A spin-1 Coulomb problem with Rashba coupling, in a Zeeman field

In effective atomic units, H = ½p² + ½(S_xp_y − S_yp_x) − 0.25S_z − 1/r, with spin-1 matrices S. Enclose E, the lowest level with J_z = L_z + S_z = 0, in the 2D continuum.

Bounds, including intermediate ones, are rounded outwards (lower ones down, upper ones up), and each ε up to which W ≥ 0 is proved is rounded down. Gaps and percentages come from the printed numbers.

Without the attraction, H₀ has the lowest band ½p² − √((½p_y)² + (½p_x)² + 0.25²). At its minimum the spin lies along the field, and the energy is E₀ = −0.25.

Absorbing the coupling into a matrix gauge field costs at most (0.25 + 0.25)/2, so the diamagnetic inequality gives E ≥ −2 − 0.25 − 0.25 = −2.5. Giving 0.4p² to the attraction puts its lowest level in this sector, n = 1/2, at −2/0.8. Then the band of H₀ − 0.4p² starts at −0.5²/0.4 − 0.2·0.25²/0.5 = −0.65. Together, E ≥ −3.150. From above, the trial function e^(−λr) with n, m, spin = 1/2, 0, 0 has ⟨H⟩ = 0.5λ² − 2λ, and λ = 2 gives E ≤ −2.

To prove E ≥ ε, show that H − ε has no negative eigenvalue. For a share t of the kinetic energy, write H − ε = [t(p² + λ²)/2 − 1/r] + W. The bracket is diagonal in the Sturmians, which are Coulomb functions with the common exponent λ and ⟨1/r⟩ = 1. Its entries are tλn − 1, with n = radial nodes + |m| + ½, so only the first few are negative. If W ≥ 0, then W ≥ WP(PWP)⁻¹PW for any projector P (Aronszajn), and with P on a few Sturmians that leaves a finite matrix. For one function φ, with w = ⟨s, Wφ⟩ on each Sturmian s, the determinant changes sign, so that one negative eigenvalue is lifted, if ⟨φ, Wφ⟩ + Σw²/(tλn − 1) < 0. Sturmians left out of a table have w = 0.

Take t = 0.73, λ = 2.2 and ε = −2.276. Then the band of H₀ − 0.365p² starts at −0.5²/0.54 − 0.27·0.25²/0.5 ≥ −0.49672. That is at least ε + tλ²/2 = −0.5094, so W ≥ 0. For the single Sturmian φ with n, m, spin = 1/2, 0, 0, which S_z annihilates,
  Wφ = [0.297/r − 0.144 + ½(S_xp_y − S_yp_x)]φ.
The table has each operator's element between s and φ at λ = 1. By scaling, w is their sum with the weights −0.144/2.2 ≈ −0.065455 and 0.5, plus 0.297 for s = φ.
s (n, m, spin) | overlap | S_xp_y − S_yp_x | w | tλn − 1 | w²/(tλn − 1)
1/2, 0, 0 | 1/2 | 0 | 0.26427 | −0.197 | −0.35451
3/2, 0, 0 | −1/2 | 0 | 0.032728 | 1.409 | 7.60e-4
3/2, 1, −1 | 0 | 1/2 | 0.25000 | 1.409 | 0.044358
3/2, −1, +1 | 0 | −1/2 | −0.25000 | 1.409 | 0.044358
The last column and ⟨φ, Wφ⟩ = 0.26427 add up to −7.6e-4 < 0. That lifts the bracket's only negative entry, so E ≥ −2.276.

A mixture φ = Σ c·s does better, at t = 0.79, λ = 2 and ε = −2.25. Then the band of H₀ − 0.395p² starts at −0.5²/0.42 − 0.21·0.25²/0.5 ≥ −0.62149. That covers ε + tλ²/2 = −0.67. With ⟨X⟩ for ⟨s, Xφ⟩ at λ = 2,
  w = ⟨s, Wφ⟩ = 0.42·n·c + 0.25⟨1⟩ + 0.5⟨S_xp_y − S_yp_x⟩ − 0.25⟨S_z⟩.
s (n, m, spin) | c | ⟨1⟩ | ⟨S_xp_y − S_yp_x⟩ | ⟨S_z⟩ | w | tλn − 1 | w²/(tλn − 1)
1/2, 0, 0 | 10 | 2.500 | −1.000 | 0 | 2.225 | −0.21 | −23.57
3/2, 0, 0 | 0 | −2.500 | 0 | 0 | −0.6250 | 1.37 | 0.2851
3/2, 1, −1 | −1 | −0.7500 | 5.000 | 0.7500 | 1.495 | 1.37 | 1.631
3/2, −1, +1 | 1 | 0.7500 | −5.000 | 0.7500 | −1.870 | 1.37 | 2.552
5/2, 0, 0 | 0 | 0 | 1.000 | 0 | 0.5000 | 2.95 | 0.085
5/2, 1, −1 | 0 | 0.4330 | 0 | −0.4330 | 0.2165 | 2.95 | 0.016
Here Σ cw = 18.89 and the last column sums to −19.00. Their total is negative, so E ≥ −2.25.

Now P takes all Sturmians with n ≤ N. The upper bound is Rayleigh–Ritz's in the same shells, with its own λ, and both are checked in interval arithmetic.
N | functions | λ | t | lower | upper | gap/binding | seconds, given λ
1/2 | 1 | 2.1 | 0.77 | −2.271 | −2.00 | 0.14 | 0.009
3/2 | 4 | 2.2 | 0.724 | −2.24235 | −2.2382 | 0.0021 | 0.01
5/2 | 7 | 2.2 | 0.724 | −2.241720 | −2.241622 | 4.9e-5 | 0.01
9/2 | 13 | 2.2 | 0.72 | −2.241705764 | −2.241705734 | 1.5e-8 | 0.009
The binding energy obeys 1.991705734 ≤ E₀ − E ≤ 1.991705764, and relative gaps use its lower end. The earlier lower bounds fall short of the best upper one by 13% (diamagnetic inequality), 46% (shared kinetic energy), 1.7% (one-function projection) and 0.42% (mixture).

Perturbation theory from −2 adds −0.25 (|m| = 1) at second order. Its total, −2.25000, is below the best lower bound by 0.42% of the binding energy.

At N = 5/2 and λ = 2.2, a small t leaves more Sturmians with tλn < 1, and a large t makes W ≥ 0 fail sooner:
t | 1/(tλ) | W ≥ 0 is proved up to ε = | lower
0.07 | 6.49 | −0.421 | none found
0.2 | 2.27 | −0.741 | −2.24258
0.4 | 1.14 | −1.252 | −2.24187
0.724 | 0.628 | −2.240 | −2.241720
0.86 | 0.529 | −2.992 | −2.992

The best Ritz function's moments (uncertified), with the first trial's in brackets, are ⟨1/r⟩ ≈ 4.01 (4.00), ⟨r⟩ ≈ 0.498 (0.500), ⟨S_xp_y − S_yp_x⟩ ≈ −0.930 (0) and ⟨S_z⟩ ≈ 0.0145 (0). The weights of abs(m) = 0 and 1 are 0.9227 and 0.0773.

Other levels, bounded the same way:
sector | level | lower | upper | level − E ≥ | ≤
J_z = 1 | 1 | −2.3669 | −2.3668 | −0.1252 | −0.1250
J_z = 2 | 1 | −0.5982 | −0.5981 | 1.6435 | 1.6437
J_z = −1 | 1 | −1.8915 | −1.8914 | 0.3502 | 0.3504

The sector's lowest level of H + gS_z is concave in g, and its slope is the mean ⟨S_z⟩. So the chords between lower bounds at ±g and E ≤ −2.241705734 enclose that mean.
g | lower at g | lower at −g | mean ≥ | ≤
0.07 | −2.240835031 | −2.242871795 | 0.0124 | 0.0167
0.007 | −2.241605548 | −2.241808932 | 0.01431 | 0.01475
0.0008 | −2.241694162 | −2.241717405 | 0.01446 | 0.01459